Bounds on the charge dispersion of a superconducting island with Josephson energy −20 cos φ + 1.2 cos 3φ − 4 cos 6φ

A superconducting island has H = 4(n − g)² + V in units of its charging energy e²/2C, with V = −20 cos φ + 1.2 cos 3φ − 4 cos 6φ. The phase φ has period 2π, and n = −i d/dφ counts Cooper pairs, with no cut-off. The offset charge is g. Bound the charge dispersion, Δ, which is the ground energy at g = ½ minus that at g = 0.

Bounds, including derived ones, are rounded outwards (lower ones down, upper ones up). The relative width of Δ's interval comes from the printed numbers.

Gauging g away makes ψ periodic at g = 0 and antiperiodic at g = ½. Let E₀ be the lowest periodic level, and E₊ and E₋ the lowest even and odd antiperiodic ones, so that Δ = min(E₊, E₋) − E₀. In z = cos φ, V = −128z⁶ + 192z⁴ + 4.8z³ − 72z² − 23.6z + 4. Each of these states has the sign of a known function G, so μₜ = ∫zᵗ Gψ dφ are moments of a positive measure (Handy and Bessis). Write (H − E)Gh = GR, with primes for d/dz. Then ∫GRψ = 0 for h = zᵗ is their recursion, and their Hankel minors are nonnegative.
For E₀, with G = 1 and μ₀ = 1:
  R = (4z² − 4)h″ + 4zh′ + (−128z⁶ + 192z⁴ + 4.8z³ − 72z² − 23.6z + 4 − E)h
  −128μₜ₊₆ + 192μₜ₊₄ + 4.8μₜ₊₃ − 72μₜ₊₂ − 23.6μₜ₊₁ + [4(t² + 1) − E]μₜ − 4t(t − 1)μₜ₋₂ = 0
  μ₆ = (20 − 5E − 118μ₁ − 360μ₂ + 24μ₃ + 960μ₄)/640
  μ₇ = (40μ₁ − 5Eμ₁ − 118μ₂ − 360μ₃ + 24μ₄ + 960μ₅)/640
  μ₈ = (−20 − 15E − 354μ₁ − 880μ₂ − 10Eμ₂ − 164μ₃ + 2160μ₄ + 48μ₅)/1280
  μ₄μ₆ − μ₅² = (20μ₄ − 5Eμ₄ − 118μ₁μ₄ − 360μ₂μ₄ + 24μ₃μ₄ + 960μ₄² − 640μ₅²)/640 ≥ 0
For E₊, with G = cos(φ/2) and μ₀ = 1:
  R = (4z² − 4)h″ + (8z − 4)h′ + (−128z⁶ + 192z⁴ + 4.8z³ − 72z² − 23.6z + 5 − E)h
  −128μₜ₊₆ + 192μₜ₊₄ + 4.8μₜ₊₃ − 72μₜ₊₂ − 23.6μₜ₊₁ + [(4t² + 4t + 5) − E]μₜ − 4tμₜ₋₁ − 4t(t − 1)μₜ₋₂ = 0
  μ₆ = (25 − 5E − 118μ₁ − 360μ₂ + 24μ₃ + 960μ₄)/640
  μ₇ = (−20 + 65μ₁ − 5Eμ₁ − 118μ₂ − 360μ₃ + 24μ₄ + 960μ₅)/640
  μ₈ = (−5 − 15E − 434μ₁ − 790μ₂ − 10Eμ₂ − 164μ₃ + 2160μ₄ + 48μ₅)/1280
  μ₄μ₆ − μ₅² = (25μ₄ − 5Eμ₄ − 118μ₁μ₄ − 360μ₂μ₄ + 24μ₃μ₄ + 960μ₄² − 640μ₅²)/640 ≥ 0
For E₋, with G = sin(φ/2) and μ₀ = 1:
  R = (4z² − 4)h″ + (8z + 4)h′ + (−128z⁶ + 192z⁴ + 4.8z³ − 72z² − 23.6z + 5 − E)h
  −128μₜ₊₆ + 192μₜ₊₄ + 4.8μₜ₊₃ − 72μₜ₊₂ − 23.6μₜ₊₁ + [(4t² + 4t + 5) − E]μₜ + 4tμₜ₋₁ − 4t(t − 1)μₜ₋₂ = 0
  μ₆ = (25 − 5E − 118μ₁ − 360μ₂ + 24μ₃ + 960μ₄)/640
  μ₇ = (20 + 65μ₁ − 5Eμ₁ − 118μ₂ − 360μ₃ + 24μ₄ + 960μ₅)/640
  μ₈ = (−5 − 15E − 274μ₁ − 790μ₂ − 10Eμ₂ − 164μ₃ + 2160μ₄ + 48μ₅)/1280
  μ₄μ₆ − μ₅² = (25μ₄ − 5Eμ₄ − 118μ₁μ₄ − 360μ₂μ₄ + 24μ₃μ₄ + 960μ₄² − 640μ₅²)/640 ≥ 0

An h with R > 0 contradicts this, and so excludes E. For G = 1 and E = −12,
  h = −z⁶ + 1.3z⁴ − 0.3z³ − z² − z − 0.22
  h′ = −6z⁵ + 5.2z³ − 0.9z² − 2z − 1
  h″ = −30z⁴ + 15.6z² − 1.8z − 2
  R = 128z¹² − 358.4z¹⁰ + 33.6z⁹ + 449.6z⁸ + 100.24z⁷ − 418.88z⁶ − 205.88z⁵ + 256.04z⁴ + 78.944z³ − 54.96z² − 7.608z + 4.48
R is positive for −1 < z < 1, with minimum 0.072 at z ≈ 0.915. Here h changes sign at z ≈ −0.287. Kept only where h < 0, so that hR < 0, the test function is a trial state of energy below E, so E₀ < −12.
For G = cos(φ/2) and E = −14.5,
  h = z⁶ − z⁵ − 0.3z³ + 0.7z² + 0.16z + 0.34
  h′ = 6z⁵ − 5z⁴ − 0.9z² + 1.4z + 0.16
  h″ = 30z⁴ − 20z³ − 1.8z + 1.4
  R = −128z¹² + 128z¹¹ + 192z¹⁰ − 148.8z⁹ − 166.4z⁸ − 29.68z⁷ + 300.54z⁶ − 107.82z⁵ − 77.272z⁴ + 33.342z³ + 5.794z² − 2.024z + 0.39
R is positive for −1 < z < 1, with minimum 0.021 at z ≈ 0.758. As h > 0 too, the local energy E + R/h exceeds E, and E₊ > −14.5 (Barta).
The table has the best bounds found as more moments are used, each with an exactly checked h. Diagonalization guides the search for E.

moments up to | E₀ | E₊ | E₋ | Δ | seconds
z⁶ | [−22.9, 21.7] | [−21.9, 22.7] | [−22.0, 22.6] | ≤ 45.5 | 0.1
z⁸ | [−17.8, −9.6] | [−17.7, −9.7] | [−7.9, 2.4] | ≤ 8.1 | 0.1
z¹⁰ | [−17.5, −9.9] | [−16.8, −10.1] | [−6.7, −0.05] | ≤ 7.4 | 0.2
z¹² | [−14.7, −12.4] | [−14.3, −12.9] | [−5.1, −1.0] | ≤ 1.8 | 0.2
z¹⁶ | [−13.800, −13.703] | [−13.788, −13.712] | [−2.959, −2.898] | ≤ 0.088 | 0.3
z²⁰ | [−13.75194, −13.75117] | [−13.75132, −13.75082] | [−2.92716, −2.92653] | ≤ 0.00112 | 0.5
z²⁴ | [−13.751581, −13.751528] | [−13.751084, −13.751060] | [−2.926893, −2.926809] | [0.000444, 0.000521] | 0.7
z²⁸ | [−13.75155443, −13.75155392] | [−13.75107287, −13.75107251] | [−2.92684818, −2.92684791] | [0.00048105, 0.00048192] | 1
z³² | [−13.751554178, −13.751554175] | [−13.751072696, −13.751072694] | [−2.926848044, −2.926848042] | [0.000481479, 0.000481484] | 2

The last interval for Δ has a width of 1.0×10⁻⁵ times its midpoint. At g = ½ the ground state is even about φ = 0 in this gauge, and the first excitation energy lies in [10.824224650, 10.824224654].

The same method gives Δ as the capacitance is scaled, with V and the unit of energy kept. The factor 3 was not tried, as diagonalization gives too small a Δ there.

factor | Δ
0.5 | [0.020835, 0.020858]
1 | [0.000481479, 0.000481484]
2 | [0.000002449, 0.000002463]